Casimir inequalities for a spin-1 Heisenberg strip with two sites, one triangle and two pentagons per cell

Each cell n ∈ ℤ has spins aₙ and bₙ of length 1 (ħ = 1), and

H = Σₙ [aₙ·bₙ + aₙ·bₙ₊₁ + aₙ·aₙ₊₂ + bₙ·aₙ₊₂].

Bound the ground-state energy per cell, e, in exact rationals by adding angular momenta.

Bounds are rounded outwards (lower ones down, upper ones up), but a fraction's decimal after ≈ is rounded to the nearest. The gap and percentages come from the printed bounds.

Averaged over n, let x = ⟨aₙ·bₙ⟩, y = ⟨aₙ·bₙ₊₁⟩, z = ⟨aₙ·aₙ₊₂⟩ and u = ⟨bₙ·aₙ₊₂⟩, so that e = x + y + z + u. A block here is two groups of spins, with one coupling inside each and one between them. The pairs in a group of total length A add up to [A(A + 1) − Σs(s + 1)]/2, and groups of lengths A ≥ B have a scalar product in [−B(A + 1), AB]. A block's lowest level is a linear inequality on the means, and a linear program combines these.

Single bonds give x ≥ −2, y ≥ −2, z ≥ −2 and u ≥ −2, so e ≥ −2 − 2 − 2 − 2 = −8.

Blocks of three spins:
- (a₁ + b₁ + a₃)² ≥ 0 puts its three pairs' sum at or above (0 − 3×2)/2, so x + z + u ≥ −3 (the last optimum had −6).
Then e = (x + z + u) + y ≥ −3 − 2 = −5. An optimal point is x = −1, y = −2, z = −1, u = −1. Such blocks of four, five or six gain nothing in x, y, z and u alone.

Bring in the uncoupled p = ⟨bₙ·aₙ₊₁⟩ and q = ⟨bₙ·bₙ₊₁⟩, which must cancel in the end:
- With b₁ + b₂ + a₃ of length 0, 1, 2 or 3, 2 a₁·(b₁ + b₂ + a₃) + b₁·b₂ + b₁·a₃ + b₂·a₃ is at least 0 − 3 = −3, −4 − 2 = −6, −6 + 0 = −6 or −8 + 3 = −5, so 2x + 2y + 2z + u + p + q ≥ −6.
- With b₁ + a₃ of length 0, 1 or 2, −b₂·(b₁ + a₃) + b₁·a₃ is at least 0 − 2 = −2, −1 − 1 = −2 or −2 + 1 = −1, so u − p − q ≥ −2.
Then e = (1/2)(2x + 2y + 2z + u + p + q) + (1/2)(u − p − q) ≥ −3 − 1 = −4. An optimal point is x = 0, y = −3/2, z = −1, u = −3/2, p = 1, q = −1/2.

All two-group blocks of up to six among nine consecutive spins (ordered a₁, b₁, a₂, …), with 16 unknowns, give e ≥ −3.6550 from 16 inequalities, a separate certificate that is not printed. The uncoupled p and q were picked with hindsight, by trying subsets of the means in this program's certificate.

From above, take products of blocks in which two groups at full length are coupled to their least total spin. The projection theorem gives the moments, and a bond between blocks has their product. Periods of 1, 2, 3 and 4 cells were searched.
- Single spins, repeated every cell: point a₁ up and b₁ down. Then x = −1, y = −1, z = 1 and u = −1, so e ≤ −2.
- Pairs: nothing lower was found.
- Up to four spins, repeated every four cells: couple a₁ + a₂ + a₄ (spin 3) with b₂ to total spin 2, pointing up, so that, for example, ⟨a₁·b₂⟩ = −4/3, ⟨aᶻ₁⟩ = 8/9 and ⟨bᶻ₂⟩ = −2/3; likewise b₁ + b₃ + b₄ with a₃, pointing down. Then x = (−2×64/81 − 2×4/3)/4 = −86/81, y = (−2×4/3 − 2×64/81)/4 = −86/81, z = (2×16/27 + 1 + 64/81)/4 = 241/324 and u = (−2×4/3 − 2×64/81)/4 = −86/81, so e ≤ −791/324 ≈ −2.4414.

Numerically, weighted clusters of 8 spins certify e ≥ −3.554 (0.3 s for the best cluster tried), and a matrix-product state of bond dimension 32 certifies e ≤ −3.013 (2 s). The gap between the rational bounds −3.6550 (from all two-group blocks) and −791/324 is 1.214, about 40% of |e| ≈ 3.013.

The matrix-product state has x = −0.728, y = −1.259, z = −0.201, u = −0.825, p = −0.136 and q = 0.582 (uncertified). Its excess over −4, which includes its own error, is the sum of each inequality's slack times its multiplier:

inequality | slack | multiplier | product
2x + 2y + 2z + u + p + q ≥ −6 | 1.245 | 1/2 | 0.623
u − p − q ≥ −2 | 0.729 | 1/2 | 0.365

These products, from the rounded means, add up to 0.988.

With coupling J on the u bonds, e = x + y + z + Ju. Keep to coupled pairs. Other blocks then matter too, and give x + y ≥ −3, 2x + 2z + u ≥ −5, x + y + z ≥ −4, y + 2z ≥ −4, x + z + 2u ≥ −4 and y + u ≥ −3.

J | optimal x, y, z, u | e ≥
0 to 3 | −1, −2, −1, −1 | −4 − J
3 to 4 | −1, −1, 1, −2 | −1 − 2J